Weighted clusters for the spin-1/2 ring-exchange model on the Shastry–Sutherland lattice with centred squares, J = (1, 1, 1), K = 0.5

Spins 1/2 sit on the infinite Shastry–Sutherland lattice with centred squares. Its 2D cell has six sites (A1 to A4, B1, B2), and A2(0,−1) is A2 shifted by (0,−1) cells. Each cell's 18 bonds form three symmetry classes:
class 1, J₁ = 1: A1–A2, A1–A2(0,−1), A1–A3, A1–A3(−1,0), A2–A4, A2–A4(−1,0), A3–A4, A3–A4(0,−1) (making a connected net)
class 2, J₂ = 1: A1–A4(−1,0), A2–A3(0,1) (making dimers)
class 3, J₃ = 1: A1–B1, A1–B2, A2–B1(0,1), A2–B2, A3–B1(1,0), A3–B2, A4–B1(1,1), A4–B2 (spokes, making a connected net)
H = Σ J Sᵢ·Sⱼ + K Σ R counts each bond once, with K = 0.5 and ħ = 1. Each cell has a term R on the rings A1–A2(0,−1)–A4(−1,−1)–A3(−1,0) and A1–A2–A4–A3. It is the cyclic permutation of the four spins plus its inverse. Bound the ground-state energy per site, e.

Bounds are rounded outwards (lower ones down, upper ones up). Unless stated otherwise, gaps and percentages come from the printed numbers.

Let c₁, c₂, c₃ be the means of ⟨S·S⟩ over each class and r that of ⟨R⟩ over the rings. Then e = (4/3)c₁ + (1/3)c₂ + (4/3)c₃ + (1/6)r. One bond has S·S = −3/4, 1/4 at total spin 0, 1, with levels −0.75, 0.25. R lies between −2 and 2. Term by term, e ≥ −3 × 0.75 − (1/3) × 1 > −2.5834.

Any state bounds e from above. These repeat a unit along the given cell vectors, perhaps with commuting or disjoint gates on top, so that interval arithmetic can evaluate them on the infinite lattice.
optimized unit | repeated by | e ≤
twelve unentangled spins | (1,1) (1,−1) | −0.3216
one 12-site cluster | (1,1) (1,−1) | −0.5701
one 12-site cluster joined by three 4-site gates | (1,1) (1,−1) | −0.5933

For Anderson's cluster bound, spread one cell's total couplings, 8 for c₁, 2 for c₂, 8 for c₃ and 1 for r, over the matching terms in a cluster, to make an operator W. Averaged over its symmetry copies, ⟨W⟩ = 6e in the ground state, so e ≥ λ/6 for its lowest eigenvalue λ. The weights can be tuned, and other terms added with weights that cancel over equivalent places, since neither changes that average. These are five of 35 clusters tried with tuned weights, each the best trade-off of bound and simplicity in its size range, except IV, picked as a weaker contrast:
I, a triangle with five of its nine neighbours: A1, A2, B2, A4, A3, A4(−1,0), A3(−1,0), B1
II, A1 with its seven neighbours and two further sites: A1, A4(−1,0), A2, A3(−1,0), B1, B2, A3, A2(0,−1), A4, A4(−1,−1)
III, a class-1 bond with nine of its ten neighbours and two further sites: A1, A2, B2, A4, A3, A4(−1,0), A3(−1,0), B1, A2(0,−1), B1(0,1), A1(0,1), A3(−1,1), A4(−1,−1)
IV, B1 with its four neighbours and eight further sites: B1, A1, A2(0,−1), A3(−1,0), A4(−1,−1), A3, A1(0,−1), A4(−1,0), A2(−1,−1), B2, B2(−1,0), B2(0,−1), B2(−1,−1)
V, a class-2 bond with its ten neighbours and four further sites: A1, A4(−1,0), A2, A3(−1,0), B1, B2, B1(0,1), B2(−1,0), A3, A2(−1,0), A2(0,−1), A3(−1,1), A4, A1(−1,0), A1(0,1), A4(−1,−1)

The table has certified lower bounds on e, with the number of free weights in brackets. The gap is from a row's best bound to the best trial state's energy, relative to 0.6350, that state's depth below the infinite-temperature energy 1/24.
cluster | sites | bonds by class | equal weights | tuned weights | added pair terms | added four-site terms | gap | seconds
I | 8 | 7+1+6 | −1.1093 | −0.8797 (11) | −0.8528 (16) | −0.8282 (49) | 37% | 0.2
II | 10 | 10+2+8 | −0.9613 | −0.7881 (8) | −0.7745 (12) | −0.7352 (52) | 22% | 0.9
III | 13 | 13+2+12 | −0.8983 | −0.7601 (26) | −0.7486 (61) | not run | 24% | 10
IV | 13 | 8+4+12 | −0.9789 | −0.8393 (3) | −0.8232 (6) | not run | 36% | 1
V | 16 | 16+3+16 | −0.8427 | −0.7341 (7) | −0.7217 (17) | not run | 20% | 19
On V, tuned weights close 44% of the gap from −0.8427 and added pair terms 5.0%. The 10 sites of II beat the 13 of IV by 0.088.

Number the sites of V from 1 to 16. Each row's terms share its weight evenly.
for | terms | equal weight | mean in a ground state of that W | tuned weight
c₁ | 1–3, 1–4, 2–3, 2–4 | 2 | −0.090 | 5.69
c₁ | 1–9, 1–11, 2–10, 2–12 | 2 | −0.137 | 2.33
c₁ | 3–13, 3–15, 4–14, 4–16 | 2 | −0.278 | 0.86
c₁ | 9–13, 10–14, 11–16, 12–15 | 2 | −0.333 | −0.88
c₂ | 1–2 | 2/3 | −0.175 | 1.93
c₂ | 9–11, 10–12 | 4/3 | −0.304 | 0.07
c₃ | 1–5, 1–6, 2–7, 2–8 | 2 | −0.299 | 4.06
c₃ | 3–6, 3–7, 4–5, 4–8 | 2 | −0.146 | 2.8
c₃ | 5–11, 6–9, 7–12, 8–10 | 2 | −0.145 | 0.88
c₃ | 5–16, 6–13, 7–15, 8–14 | 2 | −0.235 | 0.26
r | 1–3–13–9, 1–11–16–4, 14–10–2–4, 15–3–2–12 | 1 | −1.209 | 1
Equal weights let c₁ be −0.333 on 9–13 but −0.090 on the equivalent 1–3. Tuning gives these two terms the weights −0.22 and 1.4, and both means become −0.171 in a mixture of the tuned W's lowest states. For total Sᶻ = 0, 1, 2, 3, 4, W's lowest levels are −4.4043, −4.3903, −4.3452, −4.2718, −3.9870, and no other sector goes below the least of them. With these rounded weights, interval Cholesky factorization proves W ≥ −4.4044, so e ≥ −0.7341.

That optimum still tells apart operators that the lattice makes equivalent. Added terms equalize the sets (a), (b) and (c) in turn, each the best of up to four tried, using three of the ten further free weights.
set | added terms | mean just before its turn | weight
(a) | S·S on 1–10, 1–12, 2–9, 2–11 | 0.022 | 0.53
(a) | S·S on 9–16, 10–15, 11–13, 12–14 | −0.105 | −0.53
(b) | S·S on 3–4 | 0.039 | 0.15
(b) | S·S on 13–15, 14–16 | −0.198 | −0.15
(c) | S·S on 1–7, 1–8, 2–5, 2–6 | 0.132 | 0.32
(c) | S·S on 5–9, 6–11, 7–10, 8–12 | 0.068 | −0.32
The eleven earlier weights are now 5.48, 2.6, 0.9, −0.98, 1.89, 0.11, 4.09, 2.92, 0.59, 0.4, 1. With this rounding, W ≥ −4.3422, so e ≥ −0.7237, a gain of 0.0104. With unrounded weights, the three steps bring 51%, 30% and 19% of the gain. The table's −0.7217 comes from a separate certificate, with all 17 free weights tuned to seven decimals.

The best lower bound is the table's entry for V with added pair terms, whose certificate isn't printed. So −0.7217 ≤ e ≤ −0.5933, which is 0.2717 to 0.4001 below the unentangled state's −0.3216. Diagonalizing 18 sites with periods (1,1) (1,−2) gives an uncertified −0.6747.
uncertified mean | optimum of cluster V | best trial state | difference × coefficient in e
c₁ | −0.1704 | −0.1453 | 0.0335
c₂ | −0.1528 | −0.0702 | 0.0275
c₃ | −0.1970 | −0.1848 | 0.0163
r | −1.0852 | −0.7789 | 0.0511
The last column adds up to 0.1284, which is cluster V's gap.

Retuning cluster III, without added terms, at other values of K gives these bounds, beside its uncertified means:
K | e ≥ | c₁ | c₂ | c₃ | r
−0.1 | −0.5858 | −0.14 | −0.31 | −0.22 | 0.21
0.1 | −0.6189 | −0.16 | −0.23 | −0.23 | −0.86
0.3 | −0.6844 | −0.17 | −0.18 | −0.21 | −1.08
0.7 | −0.8414 | −0.19 | −0.14 | −0.19 | −1.25
0.9 | −0.9260 | −0.19 | −0.13 | −0.18 | −1.29
1.3 | −1.1009 | −0.19 | −0.12 | −0.17 | −1.33
Used as a trial state at another K, the original ground state has energy e + ((1/3)r)(K − 0.5), which can't be below that row's bound. Since e ≤ −0.5933, K = 1.3 gives r ≥ (−1.1009 + 0.5933)/(4/15) ≥ −1.904 and K = −0.1 gives r ≤ (−0.5858 + 0.5933)/(−0.2) ≤ −0.037.